Lowest energy at 5 flux quanta per cell in a hexagonal lattice with plane group p3

A spinless charge in the infinite plane has H = (−i∇ − A)² + V, with

V = −0.05 C₁ − 0.05 C₂ − 0.05 C₃
C₁ = sin x − sin y − sin(x − y)
C₂ = sin(2x − y) − sin(x − 2y) − sin(x + y)
C₃ = sin 2x − sin 2y − sin(2x − 2y)

The coordinates are the phases bᵢ·r of the cell's reciprocal basis, so ∇² = ∂x² + ∂x∂y + ∂y², with energies in units of ħ²b₁²/2m. Reciprocal vectors G = (h, j) have integer entries, and |G|² = h² + hj + j². Lengths are in units of 1/b₁. The field B = curl A is uniform, and B times the cell's area is 2π × 5. Bound the bottom E₀ of the spectrum.

Bounds are rounded outwards (lower ones down, upper ones up) unless marked ≈, and the factors exp(−X/2) and √(1 − exp(−X)) below are rounded up. Percentages come from the printed numbers.

The cell's area is 4π²/√0.75, so B ≈ 0.6891611, and without V the Landau levels are (2n + 1)B. Term by term V ≥ −(0.05×3 + 0.05×3 + 0.05×3) = −0.45, and subdividing the cell proves V ≥ v = −0.222. Hence E₀ ≥ B + v ≥ 0.4671. By the diamagnetic inequality, E₀ is also at least its value with no field, which plane waves put above −0.0060. To mix the two, let K = (−i∇ − A)² ≥ B and write H = 0.9K + (0.1K + V). The bracket is at least the bottom of −0.1∇² + V, which plane waves put above −0.0485. So E₀ ≥ 0.9B − 0.0485 ≥ 0.5717, better than either.

Let P project on the lowest Landau level. It turns a wave exp(iG·r) into exp(−X/2) times a unitary, with X = |G|²/2B. These are the waves of V and V²:

wave | G² | sum of coefficients' sizes ≤ | X | exp(−X/2) ≤
C₁ | 1 | 3 | 0.726 | 0.696
C₂ | 3 | 3 | 2.18 | 0.337
C₃ | 4 | 3 | 2.90 | 0.235
C₅ = cos(2x − y) + cos(x − 2y) + cos(x + y) | 3 | 3 | 2.18 | 0.337
C₆ = cos 2x + cos 2y + cos(2x − 2y) | 4 | 3 | 2.90 | 0.235
C₇ = cos(3x − y) + cos(2x − 3y) + cos(x + 2y) | 7 | 3 | 5.08 | 0.079
C₈ = cos(3x − 2y) + cos(2x + y) + cos(x − 3y) | 7 | 3 | 5.08 | 0.079
C₁₀ = cos(4x − 2y) + cos(2x − 4y) + cos(2x + 2y) | 12 | 3 | 8.71 | 0.013
C₁₁ = cos(4x − y) + cos(3x − 4y) + cos(x + 3y) | 13 | 3 | 9.43 | 0.009
C₁₂ = cos(4x − 3y) + cos(3x + y) + cos(x − 4y) | 13 | 3 | 9.43 | 0.009
C₁₃ = cos 4x + cos 4y + cos(4x − 4y) | 16 | 3 | 11.6 | 0.004

So ‖PVP‖ ≤ 0.15×0.696 + 0.15×0.337 + 0.15×0.235 = 0.1902. Each wave leaks out of the level with amplitude √(1 − exp(−X)), so the squared coupling to higher levels is at most (0.15×0.719 + 0.15×0.942 + 0.15×0.973)² ≤ 0.1562. It's also at most ‖PV²P‖, and
V² = 0.01125 − 0.005 C₅ − 0.00375 C₆ − 0.0025 C₇ + 0.0075 C₈ + 0.00125 C₁₀ − 0.0025 C₁₁ + 0.0025 C₁₂ − 0.00125 C₁₃
makes that at most 0.01125 + 0.015×0.337 + 0.01125×0.235 + 0.0075×0.079 + 0.0225×0.079 + 0.00375×0.013 + 0.0075×0.009 + 0.0075×0.009 + 0.00375×0.004 ≤ 0.0216. The two blocks of H are at least B − 0.1902 ≥ 0.49896 and 3B + v ≥ 1.84548. The 2×2 matrix with that diagonal and squared coupling 0.0216 gives E₀ ≥ 0.4831, which is no improvement. From above, the level's Gaussian state damps each wave by exp(−X). Centred at (2/3, 4/3)π, where C₁ ≈ 2.60, C₂ ≈ 0 and C₃ ≈ −2.60, it gives E₀ ≤ 0.6335.

The unitaries for (1, 0) and (0, 1) commute up to exp(±2πi × 1/5), so they reduce to 5×5 clock and shift matrices, times phases exp(iθ₁) and exp(iθ₂). Now let P keep N levels. At each θ, Ritz's method gives an upper bound. Any E < (2N + 1)B + v is a lower one if no eigenvalue falls below it on subtracting [PV²P − (PVP)²]/[(2N + 1)B + v − E] (Schur). The best state's energy is stationary in θ, so a grid of half-spacing δ misses it by at most ½Σ|V(G)|(|h| + |j|)²δ² ≈ 1.30δ², an allowance that the lower bounds include.

N | (2N + 1)B + v | E₀ ≥ | E₀ ≤ | width/(B − E₀) | allowance for θ | time
1 | 1.85 | 0.6165 | 0.6218 | 7.7% | 2.0×10⁻⁵ | 2.1 s
2 | 3.22 | 0.6192 | 0.6217 | 3.6% | 2.0×10⁻⁵ | 2.5 s
4 | 5.98 | 0.61990 | 0.62025 | 0.51% | 2.0×10⁻⁵ | 2.5 s
8 | 11.49 | 0.619963 | 0.619988 | 0.036% | 2.0×10⁻⁵ | 4.3 s

So 0.619963 ≤ E₀ ≤ 0.619988, and the lattice lowers the energy by between 0.069173 and 0.069199. The lowest level's upper bound alone finds 97% of the proved 0.069173. At other fields:

flux quanta | B | E₀ | B − E₀
0 | 0 | [−0.0060, −0.0059] | [0.0059, 0.0060]
3 | 0.413497 | [0.3585, 0.3587] | [0.0547, 0.0550]
5 | 0.6891611 | [0.619963, 0.619988] | [0.069173, 0.069199]
10 | 1.37832 | [1.2819, 1.2821] | [0.0962, 0.0965]